Temple and Schur bounds for Cu₆ as a ring of 6 with second-neighbour bonds

All 6 sites are Cu²⁺ (s = 1/2). H = Σ J Sᵢ·Sⱼ over 12 bonds (model values, cm⁻¹):
J = 20 on 1–2, 2–3, 3–4, 4–5, 5–6
J = 18 on 1–6
J = −10 on 1–3, 1–5, 2–4, 2–6, 3–5
J = −9 on 4–6
Bound E(S), the lowest energy of total spin S, and find the ground state's spin.

Bounds are rounded outwards (lower ones down, upper ones up), and the squared elements w and the terms of Schur's sum are rounded up. Errors and differences come from the printed numbers.

With S(…) summing spins, H is H₀ = −10 S₁·S₅ − 10 S(1,5)·S₃ − 9 S₄·S₆ − 10 S₂·S(4,6) + 20 S(1,3,5)·S(2,4,6) plus V = −20 S₁·S₄ − 2 S₁·S₆ − 20 S₂·S₅ − 20 S₃·S₆. If S(1,5), S(1,3,5), S(4,6) and S(2,4,6) have spins a, b, c and d, H₀ has Kambe's levels ε = −15 b(b+1) + 0.5 c(c+1) − 15 d(d+1) + 10 S(S+1) + 21.75. Piece by piece,
  −20 S₁·S₄ ≥ −20×(1/2)×(1/2) = −5
  −2 S₁·S₆ ≥ −2×(1/2)×(1/2) = −0.5
  −20 S₂·S₅ ≥ −20×(1/2)×(1/2) = −5
  −20 S₃·S₆ ≥ −20×(1/2)×(1/2) = −5
So V ≥ −5 − 0.5 − 5 − 5 = −15.5.

By Weyl, a sector's nth level is at least its nth ε − 15.5; ρ is this bound for n = 2. Its first Kambe state has ⟨H⟩ = η ≥ E, where each bond of V adds J × projection factors × the dot product of the groups it joins. V's squared elements w to other states follow from 6j symbols, and only nonzero ones are listed. Temple gives E ≥ η − Σw/(ρ − η) if η < ρ. The Schur complement gives E ≥ L if L < ρ and Σ w/(ε − 15.5 − L) ≤ η − L.

S = 0, 5 multiplets: (a, b, c, d) = (1, 3/2, 1, 3/2) at ε = −89.75, (0, 1/2, 0, 1/2) at −0.75, (1, 1/2, 0, 1/2) at −0.75, (0, 1/2, 1, 1/2) at 0.25, …
  η = −89.75 − 20×(1/3)×(1/3)×(−15/4) − 2×(1/3)×(1/3)×(−15/4) − 20×(1/3)×(1/3)×(−15/4) − 20×(1/3)×(1/3)×(−15/4) = −767/12, between −63.917 and −63.916, and ρ = −16.25.
  To (0, 1/2, 0, 1/2) at −0.75: w = (−20 + 2)²×1/8 = 40.5
  To (1, 1/2, 0, 1/2) at −0.75: w = (−20 + 2 − 2×20)²×1/24 < 140.2
  To (0, 1/2, 1, 1/2) at 0.25: w = (−20 − 2 − 2×20)²×1/24 < 160.2
  To (1, 1/2, 1, 1/2) at 0.25: w = (−20 − 2 + 2×20 + 2×20)²×1/72 < 46.73
  Temple: E ≥ −63.917 − 387.63/47.666 ≥ −72.05.
  Schur: L = −70.94 works, as 40.5/54.69 + 140.2/54.69 + 160.2/55.69 + 46.73/55.69 ≤ 0.741 + 2.564 + 2.877 + 0.84 = 7.022 ≤ 7.023.

S = 1, 9 multiplets: (a, b, c, d) = (1, 3/2, 1, 3/2) at ε = −69.75, (1, 3/2, 0, 1/2) at −25.75, (0, 1/2, 1, 3/2) at −24.75, (1, 1/2, 1, 3/2) at −24.75, …
  η = −69.75 − 20×(1/3)×(1/3)×(−11/4) − 2×(1/3)×(1/3)×(−11/4) − 20×(1/3)×(1/3)×(−11/4) − 20×(1/3)×(1/3)×(−11/4) = −1829/36, between −50.806 and −50.805, and ρ = −41.25.
  To (1, 3/2, 0, 1/2) at −25.75: w = (−20 + 2 + 20)²×5/108 < 0.1852
  To (0, 1/2, 1, 3/2) at −24.75: w = (−20 − 2 + 20)²×5/108 < 0.1852
  To (1, 1/2, 1, 3/2) at −24.75: w = (−20 − 2 − 20 + 2×20)²×5/324 < 0.06173
  To (1, 3/2, 1, 1/2) at −24.75: w = (−20 − 2 + 2×20 − 20)²×5/324 < 0.06173
  To (0, 1/2, 0, 1/2) at 19.25: w = (−20 + 2)²×5/72 = 22.5
  To (1, 1/2, 0, 1/2) at 19.25: w = (−20 + 2 − 2×20)²×5/216 < 77.88
  To (0, 1/2, 1, 1/2) at 20.25: w = (−20 − 2 − 2×20)²×5/216 < 88.99
  To (1, 1/2, 1, 1/2) at 20.25: w = (−20 − 2 + 2×20 + 2×20)²×5/648 < 25.96
  Temple: E ≥ −50.806 − 215.82386/9.555 ≥ −73.40.
  Schur: L = −54.51 works, as 0.1852/13.26 + 0.1852/14.26 + 0.06173/14.26 + 0.06173/14.26 + 22.5/58.26 + 77.88/58.26 + 88.99/59.26 + 25.96/59.26 ≤ 0.014 + 0.013 + 0.005 + 0.005 + 0.387 + 1.337 + 1.502 + 0.439 = 3.702 ≤ 3.704.

Diagonalization certifies −68.103 ≤ E(0) ≤ −68.102. Errors from that upper end, relative to η − E ≈ −63.916 + 68.102 = 4.186, with Schur and Ritz keeping the lowest Kambe states exactly:
  Weyl: ≥ −105.25 (887%)
  Temple: ≥ −72.05 (94%)
  1 state: ≥ −70.94 (68%), ≤ −63.916 (100%)
  3 states: ≥ −69.22 (27%), ≤ −66.16 (46%)
Second-order perturbation theory, −63.916 − 40.5/89 − 140.2/89 − 160.2/90 − 46.73/90 ≈ −68.25, is too low by 3.5% of η − E.

For other spins Weyl gives E(2) ≥ −45.25 from (1, 3/2, 1, 3/2), E(3) ≥ 14.75 from (1, 3/2, 1, 3/2). So S = 0 is lowest, by between −54.51 + 68.102 = 13.592 and −50.805 + 68.103 = 17.298 cm⁻¹.